A ground-state mean from energy bounds: the transverse-field Ising model on a square

Each site has a spin ½ with Pauli matrices X, Y, Z, and a string is a product of these. Enclose ⟨O⟩ in any ground state, for
  (a) H = 2Z₁Z₂ + 2Z₁Z₄ + 2Z₂Z₃ + 2Z₃Z₄ − 5X₁ − 5X₂ − 5X₃ − 5X₄
    O = X₁ + X₂ + X₃ + X₄
  (b) H = Z₁Z₂ + Z₁Z₄ + Z₂Z₃ + Z₃Z₄ − 2X₁ − 2X₂ − 2X₃ − 2X₄
    O = −Z₁Z₂ − Z₁Z₄ − Z₂Z₃ − Z₃Z₄
  (c) H = 3Z₁Z₂ − Z₁Z₄ − Z₂Z₃ + 3Z₃Z₄ − X₁ − X₂ − X₃ − X₄
    O = X₁ + X₂ + X₃ + X₄

Bounds are rounded outwards (lower ones down, upper ones up). Percentages come from the rounded numbers as printed.

(a) For an upper bound, start from the state with X₁ = X₂ = X₃ = X₄ = 1. With c = cos θ and s = sin θ, U = exp(iθG/2) has U†PU = cP + i·sPG if P anticommutes with G. Apply U in turn for
  G = Z₂Y₃, c₁ = 40/41, s₁ = −9/41
  G = Z₃Y₄, c₂ = 40/41, s₂ = −9/41
  G = Y₁Z₄, c₃ = 40/41, s₃ = −9/41
  G = Z₁Y₂, c₄ = 40/41, s₄ = −9/41
Only products of the fixed strings have nonzero means in the starting state, so ⟨Z₁Z₂⟩ = s₁s₂s₃c₄ + c₁s₄ = −634320/2825761, ⟨Z₁Z₄⟩ = s₃ = −9/41, ⟨Z₂Z₃⟩ = s₁c₄ + c₁s₂s₃s₄ = −634320/2825761, ⟨Z₃Z₄⟩ = s₂ = −9/41, ⟨X₁⟩ = c₃c₄ = 1600/1681, ⟨X₂⟩ = c₁c₄ − s₁s₂s₃s₄ = 2683039/2825761, ⟨X₃⟩ = c₁c₂ = 1600/1681, ⟨X₄⟩ = c₂c₃ = 1600/1681. This gives ⟨H⟩ = 2·(−634320/2825761) + 2·(−9/41) + 2·(−634320/2825761) + 2·(−9/41) − 5·(1600/1681) − 5·(2683039/2825761) − 5·(1600/1681) − 5·(1600/1681) ≤ −20.8006.

If K = H + λO has ⟨K⟩ ≥ L in every state, then in a ground state λ⟨O⟩ is at least L minus the trial energy.

For λ = 2, K = 2Z₁Z₂ + 2Z₁Z₄ + 2Z₂Z₃ + 2Z₃Z₄ − 3X₁ − 3X₂ − 3X₃ − 3X₄. On any set of mutually anticommuting strings P, Σ⟨P⟩² ≤ 1, because the operator Σ⟨P⟩P has the mean Σ⟨P⟩² and squares to that same number. These inequalities can be added with weights. The weighted sets
  1 × {Z₁Z₂, X₁}
  1 × {Z₂Z₃, X₂}
  1 × {Z₁Z₄, X₄}
  1 × {Z₃Z₄, X₃}
add up to ⟨Z₁Z₂⟩² + ⟨Z₁Z₄⟩² + ⟨Z₂Z₃⟩² + ⟨Z₃Z₄⟩² + ⟨X₁⟩² + ⟨X₂⟩² + ⟨X₃⟩² + ⟨X₄⟩² ≤ 4. By Cauchy–Schwarz, with each squared coupling divided by its coefficient in that sum,
  ⟨K⟩² ≤ 4·(4 + 4 + 4 + 4 + 9 + 9 + 9 + 9) = 208,
so ⟨O⟩ ≥ (−√208 + 20.8006)/2 ≥ 3.189.

From above we keep the trivial ⟨O⟩ ≤ 4.

Hence 3.189 ≤ ⟨O⟩ ≤ 4.000, which is 10% of [−4, 4]. Numerically (uncertified) ⟨O⟩ ≈ 3.814.

(b) For an upper bound, start from the state with X₁ = X₂ = X₃ = X₄ = 1. Apply U in turn for
  G = Z₂Y₃, c₁ = 24/25, s₁ = −7/25
  G = Z₃Y₄, c₂ = 24/25, s₂ = −7/25
  G = Y₁Z₄, c₃ = 24/25, s₃ = −7/25
  G = Z₁Y₂, c₄ = 24/25, s₄ = −7/25
Then ⟨Z₁Z₂⟩ = s₁s₂s₃c₄ + c₁s₄ = −113232/390625, ⟨Z₁Z₄⟩ = s₃ = −7/25, ⟨Z₂Z₃⟩ = s₁c₄ + c₁s₂s₃s₄ = −113232/390625, ⟨Z₃Z₄⟩ = s₂ = −7/25, ⟨X₁⟩ = c₃c₄ = 576/625, ⟨X₂⟩ = c₁c₄ − s₁s₂s₃s₄ = 357599/390625, ⟨X₃⟩ = c₁c₂ = 576/625, ⟨X₄⟩ = c₂c₃ = 576/625. This gives ⟨H⟩ = −113232/390625 − 7/25 − 113232/390625 − 7/25 − 2·(576/625) − 2·(357599/390625) − 2·(576/625) − 2·(576/625) ≤ −8.5002.

For λ = 1/2, K = (1/2)Z₁Z₂ + (1/2)Z₁Z₄ + (1/2)Z₂Z₃ + (1/2)Z₃Z₄ − 2X₁ − 2X₂ − 2X₃ − 2X₄. The weighted sets
  1 × {Z₁Z₂, X₁}
  1 × {Z₂Z₃, X₂}
  1 × {Z₁Z₄, X₄}
  1 × {Z₃Z₄, X₃}
add up to ⟨Z₁Z₂⟩² + ⟨Z₁Z₄⟩² + ⟨Z₂Z₃⟩² + ⟨Z₃Z₄⟩² + ⟨X₁⟩² + ⟨X₂⟩² + ⟨X₃⟩² + ⟨X₄⟩² ≤ 4. By Cauchy–Schwarz,
  ⟨K⟩² ≤ 4·((1/4)/1 + (1/4)/1 + (1/4)/1 + (1/4)/1 + 4 + 4 + 4 + 4) = 68,
so ⟨O⟩ ≥ (−√68 + 8.5002)/(1/2) ≥ 0.507.

For λ = −1, K = 2Z₁Z₂ + 2Z₁Z₄ + 2Z₂Z₃ + 2Z₃Z₄ − 2X₁ − 2X₂ − 2X₃ − 2X₄. The weighted sets
  1 × {Z₁Z₂, X₁}
  1 × {Z₂Z₃, X₂}
  1 × {Z₁Z₄, X₄}
  1 × {Z₃Z₄, X₃}
add up to ⟨Z₁Z₂⟩² + ⟨Z₁Z₄⟩² + ⟨Z₂Z₃⟩² + ⟨Z₃Z₄⟩² + ⟨X₁⟩² + ⟨X₂⟩² + ⟨X₃⟩² + ⟨X₄⟩² ≤ 4. By Cauchy–Schwarz,
  ⟨K⟩² ≤ 4·(4 + 4 + 4 + 4 + 4 + 4 + 4 + 4) = 128,
so ⟨O⟩ ≤ (√128 − 8.5002) ≤ 2.814.

Hence 0.507 ≤ ⟨O⟩ ≤ 2.814, which is 29% of [−4, 4]. Numerically ⟨O⟩ ≈ 1.164.

(c) For an upper bound, take these blocks side by side (unnormalized, with Z = 1 on ↑):
  |↑↑⟩ + 7|↑↓⟩ + |↓↓⟩ on sites 1 and 2, with ⟨X₁⟩ = ⟨X₂⟩ = 14/51, ⟨Z₁⟩ = 49/51, ⟨Z₂⟩ = −49/51, ⟨Z₁Z₂⟩ = −47/51
  |↑↑⟩ + 7|↓↑⟩ + |↓↓⟩ on sites 3 and 4, with ⟨X₃⟩ = ⟨X₄⟩ = 14/51, ⟨Z₃⟩ = −49/51, ⟨Z₄⟩ = 49/51, ⟨Z₃Z₄⟩ = −47/51
A term's mean is the product of its parts' means in the blocks. This gives ⟨H⟩ = 3·(−47/51) − (49/51)·(49/51) − (−49/51)·(−49/51) + 3·(−47/51) − 14/51 − 14/51 − 14/51 − 14/51 ≤ −8.4736.

For λ = 1, K = 3Z₁Z₂ − Z₁Z₄ − Z₂Z₃ + 3Z₃Z₄. The weighted sets
  3 × {Z₁Z₂}
  1 × {Z₂Z₃}
  1 × {Z₁Z₄}
  3 × {Z₃Z₄}
add up to 3⟨Z₁Z₂⟩² + ⟨Z₁Z₄⟩² + ⟨Z₂Z₃⟩² + 3⟨Z₃Z₄⟩² ≤ 8. By Cauchy–Schwarz,
  ⟨K⟩² ≤ 8·(9/3 + 1 + 1 + 9/3) = 64,
so ⟨O⟩ ≥ (−√64 + 8.4736) ≥ 0.473.

For λ = −1, K = 3Z₁Z₂ − Z₁Z₄ − Z₂Z₃ + 3Z₃Z₄ − 2X₁ − 2X₂ − 2X₃ − 2X₄. The weighted sets
  2 × {Z₁Z₂, X₁}
  1 × {Z₁Z₂, X₂}
  1 × {Z₂Z₃, X₂}
  1 × {Z₁Z₄, X₄}
  2 × {Z₃Z₄, X₃}
  1 × {Z₃Z₄, X₄}
add up to 3⟨Z₁Z₂⟩² + ⟨Z₁Z₄⟩² + ⟨Z₂Z₃⟩² + 3⟨Z₃Z₄⟩² + 2⟨X₁⟩² + 2⟨X₂⟩² + 2⟨X₃⟩² + 2⟨X₄⟩² ≤ 8. By Cauchy–Schwarz,
  ⟨K⟩² ≤ 8·(9/3 + 1 + 1 + 9/3 + 4/2 + 4/2 + 4/2 + 4/2) = 128,
so ⟨O⟩ ≤ (√128 − 8.4736) ≤ 2.841.

Hence 0.473 ≤ ⟨O⟩ ≤ 2.841, which is 30% of [−4, 4]. Numerically ⟨O⟩ ≈ 1.230.